Pairing of 22 active spin-½ atoms in shells of a 2:1 prolate trap: quasi-spin bounds

The model keeps seven levels at ε = 0, 1, 2, 3, 4, 5, 6 (in model units), with room for Ω = 1, 1, 3, 3, 6, 6, 10 time-reversed pairs. All 22 spin-½ atoms are paired (seniority 0). With p_j pairs in level j, and S₊ = Σ S_j₊ creating a pair in any state,
H = 2 p₂ + 4 p₃ + 6 p₄ + 8 p₅ + 10 p₆ + 12 p₇ − G S₊S₋, G = 0.3.
Bound the lowest energy E in this sector.

Bounds are rounded outwards (lower ones down, upper ones up), and the terms that go into them to the safe side. Gaps come from the printed numbers, unless stated otherwise.

The levels are quasi-spins 1/2, 1/2, 3/2, 3/2, 3, 3, 5, with S_j₊S_j₋ = p_j(Ω_j − p_j + 1). The Fermi sea p = (1, 1, 3, 3, 3, 0, 0) gives E ≤ 56 − 0.3·(1·1 + 1·1 + 3·1 + 3·1 + 3·4) = 50. The total quasi-spin is ≤ 15, so its Casimir gives S₊S₋ ≤ 11·20 = 220 and E ≥ 56 − 0.3·220 = −10. The state φ that attains 220 fills each level to 11/30, and has energy (11/30)·260 − 66 ≤ 29.34.

Schur complement. The state φ draws 11 of 30 places without replacement, so its energy variance is (11·19/29)·[2584/30 − (260/30)²] ≤ 79.437. Orthogonal to φ the quasi-spin is ≤ 14, so S₊S₋ ≤ 10·19 and H ≥ 56 − 0.3·190 = −1. With φ's energy rounded down, the lower root of (29.333 − E)(−1 − E) = 79.437 gives E ≥ −3.43.

Pair vibrations (RPA). Close the lowest four levels, with eight pairs and energy 32. Let b = S_j₋/√Ω_j above and S_j₊/√Ω_j below. Then b†b is at most the number of excitations and [b, b†] ≤ 1, so Bogoliubov's sum of squares for true bosons, if stable, still bounds H from below. Give the bosons the coupling 0.07, and bound the other 0.23 of G by the Casimir. The modes solve
1/z + 1/(z − 2) + 3/(z − 4) + 3/(z − 6) + 6/(8 − z) + 6/(10 − z) + 10/(12 − z) = 1/0.07.
At z = 6.983 the left side is at most 0.1433 + 0.2007 + 1.0057 + 3.0519 + 5.8998 + 1.9888 + 1.9933 < 1/0.07, so this chemical potential is stable, and the roots below that are ≤ 0.073, 2.075, 4.264 and 6.632. Their shifts from the closed levels give the zero-point energy, and the three extra pairs count at the chemical potential, so E ≥ 32 + 3·6.983 − (0.073 − 0) − (2.075 − 2) − (4.264 − 4) − (6.632 − 6) − 0.23·220 ≥ 1.30.

Two-level pieces. Write H as a sum of six pieces, each with one step of the spectrum and a share of G, so that E is at least the sum of their minima. With q pairs above level k, a piece is tridiagonal in q, for two quasi-spins that Perron–Frobenius makes maximal.
k | piece | quasi-spins | q | lowest ≥
1 | 2 q − 0.003 S₊S₋ | 1/2, 29/2 | 10 to 11 | 19.396
2 | 2 q − 0.003 S₊S₋ | 1, 14 | 9 to 11 | 17.452
3 | 2 q − 0.063 S₊S₋ | 5/2, 25/2 | 6 to 11 | 2.220
4 | 2 q − 0.081 S₊S₋ | 4, 11 | 3 to 11 | −4.177
5 | 2 q − 0.081 S₊S₋ | 7, 8 | 0 to 11 | −9.048
6 | 2 q − 0.069 S₊S₋ | 10, 5 | 0 to 10 | −10.533
Piece 1 has diagonal (19.397, 21.373) and off-diagonal −0.003·(√209). Shifted by −19.396, its pivots are 0.00100, 0.096 > 0.
Piece 2 has diagonal (17.454, 19.424, 21.406) and off-diagonal −0.003·(√380, √396). Shifted by −17.452, its pivots are 0.00200, 0.262, 3.9 > 0.
Piece 3 has diagonal (4.125, 5.117, 6.361, 7.857, 9.605, 11.605) and off-diagonal −0.063·(√665, √1152, √1377, √1280, √825). Shifted by −2.220, its pivots are 1.91, 1.51, 1.12, 0.740, 0.517, 3.1 > 0.
Summing all six, E ≥ 15.31.

Barta. No off-diagonal element of H is positive, so E is at least the least local energy Hψ/ψ of any ψ > 0. With the amplitude Π x_j^p_j on each placement of the 11 pairs, Hψ/ψ = Σ 2ε_j p_j − G[11 + (Σ p_j/x_j)(Σ (Ω_j − p_j) x_j)]. For x = 1, 0.889, 0.826, 0.675, 0.504, 0.398, 0.34, the five lowest of the 2,093 fillings p and the highest are
(1, 1, 3, 0, 6, 0, 0): 62 − 0.3·(11 + 17.662·7.813) ≥ 17.30
(1, 1, 0, 0, 3, 6, 0): 86 − 0.3·(11 + 23.153·9.415) ≥ 17.30
(1, 1, 3, 3, 3, 0, 0): 56 − 0.3·(11 + 16.154·7.3) ≥ 17.32
(1, 1, 0, 0, 0, 6, 3): 98 − 0.3·(11 + 26.024·9.907) ≥ 17.35
(1, 1, 3, 1, 5, 0, 0): 60 − 0.3·(11 + 17.159·7.642) ≥ 17.36
(0, 0, 3, 3, 0, 0, 5): 90 − 0.3·(11 + 22.7823·9.001) ≥ 25.18
So E ≥ 17.30.

The projected BCS state (S₁₊ + 0.82 S₂₊ + 0.65 S₃₊ + 0.51 S₄₊ + 0.4 S₅₊ + 0.32 S₆₊ + 0.26 S₇₊)¹¹|0⟩/11! has a squared norm of about 0.194, the t¹¹ coefficient of (1 + t) (1 + 0.6724 t) (1 + 0.4225 t)³ (1 + 0.2601 t)³ (1 + 0.16 t)⁶ (1 + 0.1024 t)⁶ (1 + 0.0676 t)¹⁰. It has ⟨p⟩ ≈ 0.807, 0.735, 1.90, 1.53, 2.31, 1.69, 2.04 and, from unrounded values, Σ 2ε_j⟨p_j⟩ ≤ 78.0339 and ⟨S₊S₋⟩ ≥ 192.2631, so E ≤ 78.0339 − 0.3·192.2631 ≤ 20.355. Barta's least and greatest local energies Hψ/ψ for a converged ψ > 0 (2,093 components, 90 ms) give 20.343 ≤ E ≤ 20.344, with ⟨p⟩ ≈ 0.808, 0.736, 1.91, 1.54, 2.32, 1.68, 2.01. That upper bound is a gain of 29.656 on the sea, of which this projected state misses 0.037%.

The column G = 0.3 gives the gap from each lower bound above to 20.344, as a share of that gain. The other two use their own gains, and retuned, unrounded bounds.
method | G = 0.075 | G = 0.3 | G = 1.2 | time
Casimir | 1170% | 102% | 18% | <1 ms
Schur | 1151% | 80% | 4.2% | <1 ms
bosons | 213% | 64% | 13% | 0.2 s
two-level pieces | 258% | 17% | 0.87% | 0.2 s
Barta | 165% | 10% | 0.44% | 70 ms